A sum of squares for free fermions on a strip of four triangles

The c are fermion operators, and n = c†c. There are N particles. Enclose the lowest eigenvalue E₀ of
  (a) H = n₁ + n₆ + (2c†₁c₂ − 3c†₁c₃ − 3c†₂c₃ − c†₂c₄ − c†₃c₄ − c†₃c₅ − 3c†₄c₅ − 3c†₄c₆ + 2c†₅c₆ + h.c.); N = 3
  (b) H = −(c†₁c₂ + c†₁c₃ + c†₂c₃ + c†₂c₄ + c†₃c₄ + c†₃c₅ + c†₄c₅ + c†₄c₆ + c†₅c₆ + h.c.); N = 4

Bounds are rounded outwards (lower ones down, upper ones up). Unless stated otherwise, percentages come from the rounded numbers as printed.

(a) The aim is to write the energy as a constant plus squares A†A, whose means cannot be negative. H is unchanged by complex conjugation and the site permutation (1 6)(2 5)(3 4). Average the ground state over the group that these generate, and write ≃ between operators that then have equal means. Then H ≃ 2n₁ + 8c†₁c₂ − 12c†₁c₃ − 12c†₂c₃ − 4c†₂c₄ − 2c†₃c₄. Take
  A₁ = 5c₁ + 5c₂ − 6c₃ − 2c₄ + 2c₅
    A₁†A₁ = 25n₁ + 25n₂ + 36n₃ + 4n₄ + 4n₅ + (25c†₁c₂ − 30c†₁c₃ − 10c†₁c₄ + 10c†₁c₅ − 30c†₂c₃ − 10c†₂c₄ + 10c†₂c₅ + 12c†₃c₄ − 12c†₃c₅ − 4c†₄c₅ + h.c.) ≃ 25n₁ + 29n₂ + 40n₃ + 50c†₁c₂ − 60c†₁c₃ − 20c†₁c₄ + 20c†₁c₅ − 68c†₂c₃ − 44c†₂c₄ + 20c†₂c₅ + 24c†₃c₄
  A₂ = 9c₁ + 7c₂ − 8c₃ + 2c₄
    A₂†A₂ = 81n₁ + 49n₂ + 64n₃ + 4n₄ + (63c†₁c₂ − 72c†₁c₃ + 18c†₁c₄ − 56c†₂c₃ + 14c†₂c₄ − 16c†₃c₄ + h.c.) ≃ 81n₁ + 49n₂ + 68n₃ + 126c†₁c₂ − 144c†₁c₃ + 36c†₁c₄ − 112c†₂c₃ + 28c†₂c₄ − 32c†₃c₄
  A₃ = 4c†₁ + 4c†₂ + 9c†₃ + 4c†₄ + 5c†₅
    A₃†A₃ = 154 − 16n₁ − 16n₂ − 81n₃ − 16n₄ − 25n₅ − (16c†₁c₂ + 36c†₁c₃ + 16c†₁c₄ + 20c†₁c₅ + 36c†₂c₃ + 16c†₂c₄ + 20c†₂c₅ + 36c†₃c₄ + 45c†₃c₅ + 20c†₄c₅ + h.c.) ≃ 154 − 16n₁ − 41n₂ − 97n₃ − 32c†₁c₂ − 72c†₁c₃ − 32c†₁c₄ − 40c†₁c₅ − 112c†₂c₃ − 122c†₂c₄ − 40c†₂c₅ − 72c†₃c₄
  (Σn − 3) ≃ −3 + 2n₁ + 2n₂ + 2n₃, whose mean is 0
Let W = 2A₁†A₁ + 2A₂†A₂ + A₃†A₃ − 58(Σn − 3), and compare it with the energy term by term:
operator | coefficient in W | in 40H
c†₁c₂ | 2·50 + 2·126 − 32 = 320 | 320
c†₁c₃ | 2·(−60) + 2·(−144) − 72 = −480 | −480
c†₂c₃ | 2·(−68) + 2·(−112) − 112 = −472 | −480
c†₂c₄ | 2·(−44) + 2·28 − 122 = −154 | −160
c†₃c₄ | 2·24 + 2·(−32) − 72 = −88 | −80
n₁ | 2·25 + 2·81 − 16 − 58·2 = 80 | 80
c†₁c₄ | 2·(−20) + 2·36 − 32 = 0 | 0
c†₁c₅ | 2·20 − 40 = 0 | 0
n₂ | 2·29 + 2·49 − 41 − 58·2 = −1 | 0
c†₂c₅ | 2·20 − 40 = 0 | 0
n₃ | 2·40 + 2·68 − 97 − 58·2 = 3 | 0
1 | 154 − 58·(−3) = 328 | 0
So 40H ≃ W − 328 + n₂ − 3n₃ − 8c†₂c₃ − 6c†₂c₄ + 8c†₃c₄. As ⟨W⟩ ≥ 0 and products of n's have means in [0, 1] and the other terms in [−½, ½], E₀ ≥ (−328 − 3 − 4 − 3 − 4)/40 = −8.55.

For an upper bound, take the product (unnormalized; a ket lists its sites' occupations, and its own creation operators stand in the order of those sites):
  |100⟩ + 2|010⟩ + 3|001⟩ on sites 1, 2 and 3, with ⟨c†₁c₂⟩ = 1/7, ⟨c†₁c₃⟩ = 3/14, ⟨c†₂c₃⟩ = 3/7, ⟨n₁⟩ = 1/14
  6|110⟩ − 5|101⟩ − 6|011⟩ on sites 4, 5 and 6, with ⟨c†₄c₅⟩ = 30/97, ⟨c†₄c₆⟩ = 36/97, ⟨c†₅c₆⟩ = −30/97, ⟨n₆⟩ = 61/97
The blocks are created one after another. Between two of them, hopping has mean 0, and densities are independent. This gives 4·(1/7) − 6·(3/14) − 6·(3/7) − 6·(30/97) − 6·(36/97) + 4·(−30/97) = −5843/679 from the hopping and 1/14 + 61/97 = 951/1358 from the site terms. So ⟨H⟩ ≤ −7.9050.

Hence −8.55 ≤ E₀ ≤ −7.9050, a gap of 7.5% of the energy that the trial state gains by hopping (8.605). Numerically (uncertified) E₀ ≈ −8.1962, so the lower bound has 55% of the slack. Of the unrounded lower bound's slack in the ground state, in shares rounded to add up, the squares in turn hold 14%, 14%, 6%, and the leftover terms 66%.

(b) Average as before. Then H ≃ −4c†₁c₂ − 4c†₁c₃ − 4c†₂c₃ − 4c†₂c₄ − 2c†₃c₄. Take
  A₁ = c₁ − c₃ + c₄
    A₁†A₁ = n₁ + n₃ + n₄ − (c†₁c₃ − c†₁c₄ + c†₃c₄ + h.c.) ≃ n₁ + 2n₃ − 2c†₁c₃ + 2c†₁c₄ − 2c†₃c₄
  A₂ = 5c†₃ + 5c†₄ + 8c†₅ + 5c†₆
    A₂†A₂ = 139 − 25n₃ − 25n₄ − 64n₅ − 25n₆ − (25c†₃c₄ + 40c†₃c₅ + 25c†₃c₆ + 40c†₄c₅ + 25c†₄c₆ + 40c†₅c₆ + h.c.) ≃ 139 − 25n₁ − 64n₂ − 50n₃ − 80c†₁c₂ − 50c†₁c₃ − 50c†₁c₄ − 80c†₂c₃ − 80c†₂c₄ − 50c†₃c₄
  A₃ = 9c†₁ + 3c†₃ − 5c†₄
    A₃†A₃ = 115 − 81n₁ − 9n₃ − 25n₄ − (27c†₁c₃ − 45c†₁c₄ − 15c†₃c₄ + h.c.) ≃ 115 − 81n₁ − 34n₃ − 54c†₁c₃ + 90c†₁c₄ + 30c†₃c₄
  (Σn − 4) ≃ −4 + 2n₁ + 2n₂ + 2n₃, whose mean is 0
Let W = 3A₁†A₁ + 2A₂†A₂ + A₃†A₃ + 64(Σn − 4):
operator | in W | in 40H
c†₁c₂ | 2·(−80) = −160 | −160
c†₁c₃ | 3·(−2) + 2·(−50) − 54 = −160 | −160
c†₂c₃ | 2·(−80) = −160 | −160
c†₂c₄ | 2·(−80) = −160 | −160
c†₃c₄ | 3·(−2) + 2·(−50) + 30 = −76 | −80
n₁ | 3 + 2·(−25) − 81 + 64·2 = 0 | 0
c†₁c₄ | 3·2 + 2·(−50) + 90 = −4 | 0
n₃ | 3·2 + 2·(−50) − 34 + 64·2 = 0 | 0
n₂ | 2·(−64) + 64·2 = 0 | 0
1 | 2·139 + 115 + 64·(−4) = 137 | 0
So 40H ≃ W − 137 + 4c†₁c₄ − 4c†₃c₄. Thus E₀ ≥ (−137 − 2 − 2)/40 = −3.525.

For an upper bound, take the state:
  |111100⟩ + |111010⟩ + 2|111001⟩ + |110101⟩ + 2|110011⟩ − |101110⟩ − |101101⟩ + |101011⟩ + 2|100111⟩ − |011101⟩ + |010111⟩ + |001111⟩ on sites 1, 2, 3, 4, 5 and 6, with ⟨c†₁c₂⟩ = ⟨c†₁c₃⟩ = ⟨c†₄c₆⟩ = ⟨c†₅c₆⟩ = 1/7, ⟨c†₂c₃⟩ = ⟨c†₄c₅⟩ = 2/21, ⟨c†₂c₄⟩ = ⟨c†₃c₅⟩ = 1/3, ⟨c†₃c₄⟩ = 4/21
This gives −8·(1/7) − 4·(2/21) − 4·(1/3) − 2·(4/21) = −68/21 from the hopping. So ⟨H⟩ = −68/21 ≤ −3.2380.

Hence −3.525 ≤ E₀ ≤ −3.2380, a gap of 8.9% of the energy that the trial state gains by hopping (3.238). Numerically E₀ ≈ −3.3903, so the upper bound has 53% of the slack. The squares hold 48%, 2%, 4%, and the leftover terms 46%.